Free energy of a mixed-spin Heisenberg cluster of six sites

Quantum spins a, d, e of size 2 and b, c, f of size 1 have H = ΣJ S·S′ = a·c + b·d + b·e + d·f + e·f − 2 (b·c + c·f). With ħ and Boltzmann's constant 1, bound F = −T ln Z at T = 2.

Bounds are rounded outwards (lower ones down, upper ones up), and the gaps between them come from the printed numbers.

There are 5³ × 3³ = 3375 states. With X = S(S + 1) = 6 and 2, the means mₙ of Hⁿ over them are m₁ = 0, m₂ = ΣJ²XX′/3 = (5×2×6 + 2×4×2²)/3 = 92/3 and, with no triangles, m₃ = −ΣJ³XX′/6 = −(5×2×6 − 2×8×2²)/6 = 2/3. Exact integer traces give the next ones as 25976/9, −410/9, 3667408/9, −817250/9.

Adding angular momenta, a·c ≥ −3, −2 c·(b + f) ≥ −4, b·(d + e) ≥ −5 and f·(d + e) ≥ −5, so H ≥ −17. Likewise a·c ≤ 2, −2 c·(b + f) ≤ 6, d·(b + f) ≤ 4 and e·(b + f) ≤ 4, so H ≤ 16.

Z/3375 is the mean over the spectrum of φ(x) = exp(−(1/2)x), whose derivatives alternate in sign. A Gauss, Radau or Lobatto rule replaces the spectrum by a few weighted nodes with the same first K moments. It fixes none, one or both of those two ends as nodes, and the others are the roots of an orthogonal polynomial. By Hermite's remainder it overestimates Z if it has a node at −17, and otherwise underestimates it.
K = 2: Radau gives (92/959) φ(−17) + (867/959) φ(92/51) ≈ 471.5 + 0.4, so F ≥ −28.562.
   Radau gives (192/215) φ(−23/12) + (23/215) φ(16) ≈ 2.328 + 4×10⁻⁵, so F ≤ −17.938.
K = 3: Lobatto gives 0.05135 φ(−17) + 0.8869 φ(−47/362) + 0.06176 φ(16) ≈ 252.4 + 0.9 + 2×10⁻⁵, so F ≥ −27.318.
   Gauss, from the roots of 138x² − 3x − 4232, gives 0.5010 φ(−5.527) + 0.4990 φ(5.549) ≈ 7.943 + 0.031, so F ≤ −20.400.
K = 4: Radau, from the roots of 107103x² − 448881x − 2478946, gives 0.022311 φ(−17) + 0.6479 φ(−3.152) + 0.3298 φ(7.343) ≈ 109.7 + 3.1 + 0.008, so F ≥ −25.700.
   Radau, from the roots of 46572x² + 209130x − 1025435, gives 0.31964 φ(−7.4471) + 0.6521 φ(2.957) + 0.02828 φ(16) ≈ 13.237 + 0.149 + 9×10⁻⁶, so F ≤ −21.436.
K = 5: Lobatto, from the roots of x² + 0.35799x − 22.555, gives 0.01375 φ(−17) + 0.4727 φ(−4.932) + 0.4946 φ(4.574) + 0.01895 φ(16) ≈ 67.58 + 5.57 + 0.05 + 6×10⁻⁶, so F ≥ −24.835.
   Gauss, from the roots of x³ + 0.066166x² − 94.117x − 2.6958, gives 0.16161 φ(−9.7202) + 0.6742 φ(−0.02864) + 0.1642 φ(9.683) ≈ 20.854 + 0.684 + 0.001, so F ≤ −22.388.
K = 6: Radau, from the roots of x³ − 5.413x² − 71.16x + 124.1, gives 0.008011 φ(−17) + 0.2813 φ(−7.091) + 0.6042 φ(1.606) + 0.1065 φ(10.90) ≈ 39.37 + 9.75 + 0.27 + 0.0005, so F ≥ −24.048.
   Radau, from the roots of x³ + 6.0972x² − 67.035x − 135.49, gives 0.10007 φ(−11.053) + 0.5936 φ(−1.811) + 0.2946 φ(6.767) + 0.01172 φ(16) ≈ 25.14 + 1.47 + 0.01 + 4×10⁻⁶, so F ≤ −22.811.

Twenty traces took 6 s. Gaps are relative to −T ln 3375 − F, which is 7.06 at the last row's midpoint, and some odd K are skipped.
K | F ≥ | F ≤ | gap
6 | −24.048 | −22.811 | 18%
7 | −23.679 | −23.101 | 8.2%
8 | −23.446 | −23.213 | 3.3%
9 | −23.367 | −23.277 | 1.3%
10 | −23.326 | −23.296 | 0.42%
12 | −23.3111 | −23.3083 | 0.040%
14 | −23.30970 | −23.30949 | 0.0030%
16 | −23.309588 | −23.309577 | 0.00016%
17 | −23.3095837 | −23.3095813 | 3.4×10⁻⁵%
For the lower bound at K = 6, the bond-by-bond floor −19 gives −24.567, and the floor −16.15 from a certified diagonalization gives −23.856.

The susceptibility has χT = tr M²e^(−H/T)/Z, with M = ΣSᶻ. The same rules bound that trace, on the spectrum weighted by M², and it is divided by the opposite bound on Z. The mean of M² over all states is ΣX/3 = 8, that of M²H is (2/9)ΣJXX′ = 88/9, and higher powers of H give 6092/27, 6880/9, 537164/27, 2546704/27. With K = 12:
T | F ≥ | F ≤ | χT ≥ | χT ≤
8 | −66.912 | −66.911 | 6.674 | 6.675
4 | −36.314 | −36.313 | 5.381 | 5.382
2 | −23.312 | −23.308 | 3.90 | 3.93
1 | −18.83 | −18.66 | 2.92 | 4.28
1/2 | −17.70 | −16.83 | 0.57 | 22.20